A particle in a polyiamond of 35 triangles

·· ·· ·· ·· ·· ▲A ·· ·· ··
·· ▼B ▲C ▼D ▲E ▼F ▲G ▼H ▲I
▼J ▲K ▼L ▲M ▼N ▲O ▼P ▲Q ▼R
▲S ▼T ▲U ▼V ▲W ▼X ▲Y ▼Z ▲a
▼b ▲c ▼d ▲e ▼f ▲g ▼h ·· ··
·· ·· ·· ▼i ·· ·· ·· ·· ··

These equilateral triangles of side 1 are joined along their common edges. Bound the lowest eigenvalue λ₁ of the continuum −∇² with hard walls. Then enclose the next levels.

Bounds are rounded outwards (lower ones down, upper ones up), and the tabulated levels μ are rounded down. Gaps and ratios come from the printed bounds.

The area is 35√3/4, so Faber–Krahn gives λ₁ ≥ 1.198. Along the three lattice directions, chord lengths ℓ are at most (5, 5, 4) in M, N, O, P, U, V, W and X; (5, 4, 4) in E, F, G, K, L, Q, T, Y, Z, d, e and f; (4, 4, 4) in C, D, g and h. Each chord costs at least π²/ℓ², |∇ψ|² is 2/3 of the three squared derivatives' sum, and no triangle, listed or not, has a smaller Σ1/ℓ² than the first, so λ₁ ≥ (2π²/3)(1/25 + 1/25 + 1/16) ≥ 0.9376.

Crouzeix–Raviart functions are linear on each triangle and match only at edge midpoints. Their lowest level μ obeys μu = 16u − 4s, where s sums u over the other edges of an edge's two triangles. By Collatz–Wielandt, the largest s/u for any positive u on the 43 inner edges bounds μ from below:

edge | u | s | s/u ≤
AF | 28 | 54 + 48 = 102 | 3.643
BC | 24 | 34 + 54 = 88 | 3.667
CD | 34 | 24 + 54 + 45 = 123 | 3.618
CL | 54 | 24 + 34 + 59 + 82 = 199 | 3.686
DE | 45 | 34 + 54 + 78 = 166 | 3.689
EF | 54 | 28 + 45 + 78 + 48 = 199 | 3.686
EN | 78 | 45 + 54 + 95 + 95 = 289 | 3.706
FG | 48 | 28 + 54 + 33 + 61 = 176 | 3.667
GH | 33 | 48 + 61 + 13 = 122 | 3.697
GP | 61 | 48 + 33 + 84 + 61 = 226 | 3.705
HI | 13 | 33 + 13 = 46 | 3.539
IR | 13 | 13 + 33 = 46 | 3.539
JK | 30 | 59 + 51 = 110 | 3.667
KL | 59 | 54 + 30 + 51 + 82 = 217 | 3.678
KT | 51 | 30 + 59 + 35 + 63 = 187 | 3.667
LM | 82 | 54 + 59 + 95 + 96 = 304 | 3.708
MN | 95 | 78 + 82 + 96 + 95 = 351 | 3.695
MV | 96 | 82 + 95 + 85 + 94 = 356 | 3.709
NO | 95 | 78 + 95 + 84 + 94 = 351 | 3.695
OP | 84 | 61 + 95 + 94 + 61 = 311 | 3.703
OX | 94 | 95 + 84 + 92 + 75 = 346 | 3.681
PQ | 61 | 61 + 84 + 33 + 47 = 225 | 3.689
QR | 33 | 13 + 61 + 47 = 121 | 3.667
QZ | 47 | 61 + 33 + 51 + 27 = 172 | 3.660
ST | 35 | 51 + 13 + 63 = 127 | 3.629
Sb | 13 | 35 + 13 = 48 | 3.693
TU | 63 | 51 + 35 + 85 + 62 = 233 | 3.699
UV | 85 | 96 + 63 + 62 + 94 = 315 | 3.706
Ud | 62 | 63 + 85 + 33 + 47 = 228 | 3.678
VW | 94 | 96 + 85 + 92 + 75 = 348 | 3.703
WX | 92 | 94 + 94 + 75 + 75 = 338 | 3.674
Wf | 75 | 94 + 92 + 51 + 40 = 277 | 3.694
XY | 75 | 94 + 92 + 51 + 40 = 277 | 3.694
YZ | 51 | 47 + 75 + 40 + 27 = 189 | 3.706
Yh | 40 | 75 + 51 + 22 = 148 | 3.700
Za | 27 | 47 + 51 = 98 | 3.630
bc | 13 | 13 + 33 = 46 | 3.539
cd | 33 | 62 + 13 + 47 = 122 | 3.697
de | 47 | 62 + 33 + 51 + 27 = 173 | 3.681
ef | 51 | 75 + 47 + 27 + 40 = 189 | 3.706
ei | 27 | 47 + 51 = 98 | 3.630
fg | 40 | 75 + 51 + 22 = 148 | 3.700
gh | 22 | 40 + 40 = 80 | 3.637

So μ ≥ 16 − 4×89/24 = 7/6, from MV. Liu's bound 1/λ₁ ≤ 1/μ + (0.1893h)² allows for what such functions miss on triangles of side h. With h = 1 it gives λ₁ ≥ 1.119. From above, take a continuous piecewise linear ψ with these values on the lattice with h = 1/2, where dots lie on the wall:

                         ·
                       ·   ·
     ·   ·   ·   ·   ·   3   ·   ·   ·
       ·   2   6   7   8   8   5   3   ·
 ·   ·   ·   8  12  14  14  11   7   3   ·
   ·   3   9  15  18  18  16  11   5   ·
     ·   8  14  18  20  18  14   8   ·
   ·   5  11  16  18  18  14   8   3   ·
 ·   3   7  11  14  14  12   7   ·   ·   ·
   ·   3   5   8   8   7   5   ·
     ·   ·   ·   3   ·   ·   ·
               ·   ·
                 ·

With Σψ² = 6300 and Σψψ′ = 17192 over neighbouring pairs, λ₁ ≤ 32(18900 − 17192)/(18900 + 17192) ≤ 1.515. On finer meshes, the same two methods give:

h | edges | μ | lower | upper | gap/upper | time
1/2 | 191 | 1.3528 | 1.336 | 1.504 | 11% | 20 ms
1/4 | 802 | 1.3936 | 1.389 | 1.446 | 3.9% | 40 ms
1/8 | 3284 | 1.4082 | 1.407 | 1.427 | 1.4% | 90 ms
1/16 | 13288 | 1.4136 | 1.4133 | 1.4204 | 0.50% | 1.6 s (also bounding λ₂ to λ₉)

The finest mesh also proves λ₂ ≥ ρ = 3.06. For a normalized trial state u of energy Λ < ρ and a field σ with div σ = −Λu, let η² = ∫|σ − ∇u|². Lehmann–Goerisch gives 1/λ₁ ≤ 1/Λ + ρη²/(Λ²(ρ − Λ)).

degree | triangles | η² | lower | upper Λ | gap/upper | time
2 | 140 | 0.0125 | 1.402 | 1.426 | 1.7% | 20 ms
4 | 140 | 0.00271 | 1.4134 | 1.41853 | 0.36% | 30 ms
2 | 292, graded | 0.00186 | 1.4150 | 1.4185 | 0.25% | 30 ms
4 | 444, graded | 1.35×10⁻⁵ | 1.416802 | 1.416828 | 0.0018% | 90 ms

With λ₆ ≥ 7.96 and five trial states of degree 4, the matrix form of the same bound gives:

level | Liu, h = 1/16 | lower | upper | upper over λ₁'s
2 | 3.066 | 3.07309 | 3.07316 | 2.17
3 | 4.044 | 4.05765 | 4.05782 | 2.86
4 | 5.276 | 5.28598 | 5.28606 | 3.73
5 | 6.539 | 6.56675 | 6.56754 | 4.64